Anticommutation bounds for Ising bonds with mixed axes on a 10-site fragment of the face-centred cubic lattice

With Pauli matrices X, Y, Z on 10 sites, H is the sum of
−3XᵢXⱼ on i–j = 2–7, 3–4, 3–7, 4–5, 4–8, 7–8, 7–10
−ZᵢZⱼ on i–j = 1–4, 1–5, 2–6, 3–8, 4–9, 5–9, 6–7, 6–10
Bound its lowest eigenvalue E₀.

Bounds, including those on the stars' eigenvalues, are rounded outwards (lower ones down, upper ones up). Percentages come from the printed bounds.

The 15 terms alone give E₀ ≥ −7×3 − 8×1 = −29. If strings P anticommute in pairs, (Σ cP)² = Σ c². Split H into such groups, and add up their minima:
  −3X₂X₇ − Z₂Z₆ ≥ −√10
  −3X₃X₄ − Z₄Z₉ ≥ −√10
  −3X₃X₇ − Z₆Z₇ ≥ −√10
  −3X₄X₅ − Z₁Z₅ ≥ −√10
  −3X₄X₈ − Z₁Z₄ ≥ −√10
  −3X₇X₈ − Z₃Z₈ ≥ −√10
  −3X₇X₁₀ − Z₆Z₁₀ ≥ −√10
  −Z₅Z₉ ≥ −1
So E₀ ≥ −7×√10 − 1 ≥ −23.136.

Halving some terms between two groups does better:
  −3X₂X₇ − Z₂Z₆ ≥ −√10
  −3X₃X₄ − Z₄Z₉ ≥ −√10
  −3X₃X₇ − Z₃Z₈ ≥ −√10
  −1.5X₄X₅ − Z₁Z₅ ≥ −√3.25
  −1.5X₄X₅ − Z₅Z₉ ≥ −√3.25
  −3X₄X₈ − Z₁Z₄ ≥ −√10
  −3X₇X₈ − Z₆Z₇ ≥ −√10
  −3X₇X₁₀ − Z₆Z₁₀ ≥ −√10
So E₀ ≥ −6×√10 − 2×√3.25 ≥ −22.580.

Or split H into stars, each with half of each of one site's bonds. Their lowest eigenvalues are at least −1 for {1,9}, −1.582 for {2,10}, −3.042 for {3,8}, −4.61 for {4}, −1.803 for {5}, −1.5 for {6} and −6.021 for {7}, so E₀ ≥ −25.182.

From above, take a stabilizer state with X₂X₇ = X₃X₄ = X₃X₇ = X₄X₅ = X₄X₈ = X₇X₁₀ = +1. Then X₇X₈ = X₃X₄·X₃X₇·X₄X₈ = +1. The other 8 terms average 0, as each anticommutes with one of these (Z₁Z₄ with X₃X₄, Z₁Z₅ with X₄X₅, Z₂Z₆ with X₂X₇, Z₃Z₈ with X₃X₄, Z₄Z₉ with X₃X₄, Z₅Z₉ with X₄X₅, Z₆Z₇ with X₂X₇, Z₆Z₁₀ with X₇X₁₀). So E₀ ≤ −7×3 = −21.

Diagonalization certifies −22.26339 ≤ E₀ ≤ −22.26338. Relative to that upper bound, the groups are 1.4% off, the stars 13% and the stabilizer state 5.7%. A moment bound minimizes ⟨H⟩ requiring only ⟨O†O⟩ ≥ 0, for O in the span of 1 and:
  the 30 single Paulis (25 moments after symmetry): no gain over −29
  the 15 terms, knowing only which anticommute (Lovász): E₀ ≥ −22.580, 1.4% off
  the terms, with their true products (44 moments): E₀ ≥ −22.580, 1.4% off
  + all strings on a site or bond (129 moments, 0.1 s): E₀ ≥ −22.327, 0.29% off
  + products of touching terms (205 moments, 0.2 s): E₀ ≥ −22.2674, 0.018% off
  + products of any two terms (367 moments, 0.6 s): E₀ ≥ −22.26339, <0.001% off

Uncertified means of each type of term:
term | Lovász | last relaxation | a ground state
XX | 0.932 | 0.943 | 0.943
ZZ | 0.376 | 0.307 | 0.307